12 + 10 unequal charges on the sphere S³ with the Coulomb repulsion 1/r

22 classical particles lie on the unit sphere in ℝ⁴: 12 of kind A with charge q = 1 and 10 of kind B with charge q = 2. A pair at chord distance r has the energy qq′ times 1/r. Enclose the lowest total energy E₀.

Bounds are rounded outwards (lower ones down, upper ones up). Unless stated otherwise, gaps come from the printed bounds, and shares of the gap are rounded so that they add up.

With t = x·y = 1 − r²/2, two unit charges have f(t) = 1/(2 − 2t)^(1/2). The zonal polynomials of S³ are P₁ = t, P₂ = (4t² − 1)/3, P₃ = 2t³ − t, P₄ = (16t⁴ − 12t² + 1)/5, … By the addition theorem, Σ_ij z_i z_j P_k(t_ij) ≥ 0 for any weights z.

First take z = q. Then any h = Σ c_k P_k ≤ f with c₁, c₂, … ≥ 0 gives E₀ ≥ [1024c₀ − 52h(1)]/2, as Σq = 32 and Σq² = 52. That is the Delsarte–Yudin problem for M = 256/13 ≈ 19.692 equal particles. If their low multipoles vanished, a particle's partners would have Σ t^j = M⟨t^j⟩ − 1, with the uniform average ⟨t^j⟩, that is −1, 3.9231, −1, 1.4615, −1, … The best h of degree m touches f at the nodes t of their Gauss or Radau rule, with weights w, and proves 26 Σ w f. The table uses the unrounded t and w.
m | t (w) | f(t) | lower bound
1 | −0.053 (18.69) | 0.6889 | 334.8
2 | −1 (3.51), 0.165 (15.18) | 0.5000, 0.7739 | 351.1
3 | −0.560 (8.35), 0.355 (10.34) | 0.5662, 0.8808 | 359.73
4 | −1 (0.97), −0.413 (8.8), 0.404 (8.92) | 0.5000, 0.5949, 0.9158 | 361.16

A single h touches f at the same t for all pairs, whatever their charges. Instead give pairs of the kinds a and b their own h_ab = c_ab + Σ G_k[a, b] P_k ≤ f. If the matrices G_k are positive semidefinite, each multipole term T_k = ½ Σ_ij q_i q_j G_k[a_i, a_j] P_k(t_ij) is nonnegative, and E is a constant plus Σ_pairs qq′(f − h_ab) + Σ T_k. A certificate of degree 4, checked in interval arithmetic, is
h_AA = 0.8019 + 0.525 P₁ + 0.3499 P₂ + 0.2013 P₃ + 0.0744 P₄
h_AB = 0.79687 + 0.4982 P₁ + 0.3084 P₂ + 0.1533 P₃ + 0.0462 P₄
h_BB = 0.78999 + 0.4728 P₁ + 0.2719 P₂ + 0.1178 P₃ + 0.0287 P₄
The G_k pass an exact positivity test, with determinants 1.7×10⁻⁵, 2.7×10⁻⁵, 0.00021, 8.4×10⁻⁷. The constant is qq′c_ab for each pair, less ½q² Σ_k G_k[a, a] for each particle:
E₀ ≥ 66 × 0.8019 + 240 × 0.79687 + 180 × 0.78999 − 6 × 1.1506 − 20 × 0.8912 = 361.6448.

Semidefinite programs give the best certificates. The middle columns are the dual optimum's nearest shell with at least 0.05 partners, as t (partners), and are uncertified.
degree | A around A | A around B | B around B | lower bound | seconds
1 | −0.012 (11) | −0.045 (12) | −0.079 (9) | 334.8 | 0.07
2 | 0.23 (9.5) | 0.178 (9.29) | 0.123 (7.61) | 351.2 | 0.09
4 | 0.543 (4.53) | 0.427 (5.55) | 0.306 (4.96) | 361.662 | 0.2
5 | 0.571 (3.53) | 0.439 (5.74) | 0.301 (4.77) | 361.898 | 0.2
6 | 0.556 (3.91) | 0.443 (5.48) | 0.311 (4.76) | 361.923 | 0.2
10 | 0.558 (3.97) | 0.441 (5.4) | 0.317 (4.73) | 361.947 | 0.5
18 | 0.558 (3.97) | 0.442 (5.4) | 0.317 (4.73) | 361.947 | 0.9

The best of 800 numerical descents has its nearest pairs in these ranges (up to four in a row).
pairs | t (partners) | energy of all such pairs
A around A | 0.6 to 0.54 (3), 0.26 to 0.15 (1.5), 0.05 (0.67), −0.05 to −0.07 (0.83) | 50.2425
A around B | 0.53 to 0.37 (5), 0.29 to 0.24 (0.8), −0.25 to −0.26 (0.6), −0.33 to −0.54 (5.2) | 182.6454
B around B | 0.42 to 0.26 (4.2), −0.18 to −0.27 (1.4), −0.39 to −0.44 (2), −0.53 to −0.58 (0.6) | 129.3011
So 361.947 ≤ E₀ ≤ 362.189. Relative to the correlation energy (the 50.34 saved over random positions), the gap is 2.0% with a single h of degree 4, and with matrices 54% at degree 1, 22% at 2, 1.0% at 4, 0.58% at 5, 0.53% at 6, 0.48% at 10 and 0.48% at 18.

From unrounded values, the last gap comes from f − h on AB pairs (23%), T₆ (23%), f − h on BB pairs (17%), f − h on AA pairs (13%) and other terms, each no larger (24% in all). In the degree-18 certificate, the top eigenvectors of G₁, G₂, …, times the charges, weight a B 1.87, 1.69, 1.42, 1.03, 0.45, −0.68 times as much as an A, against the charge ratio 2.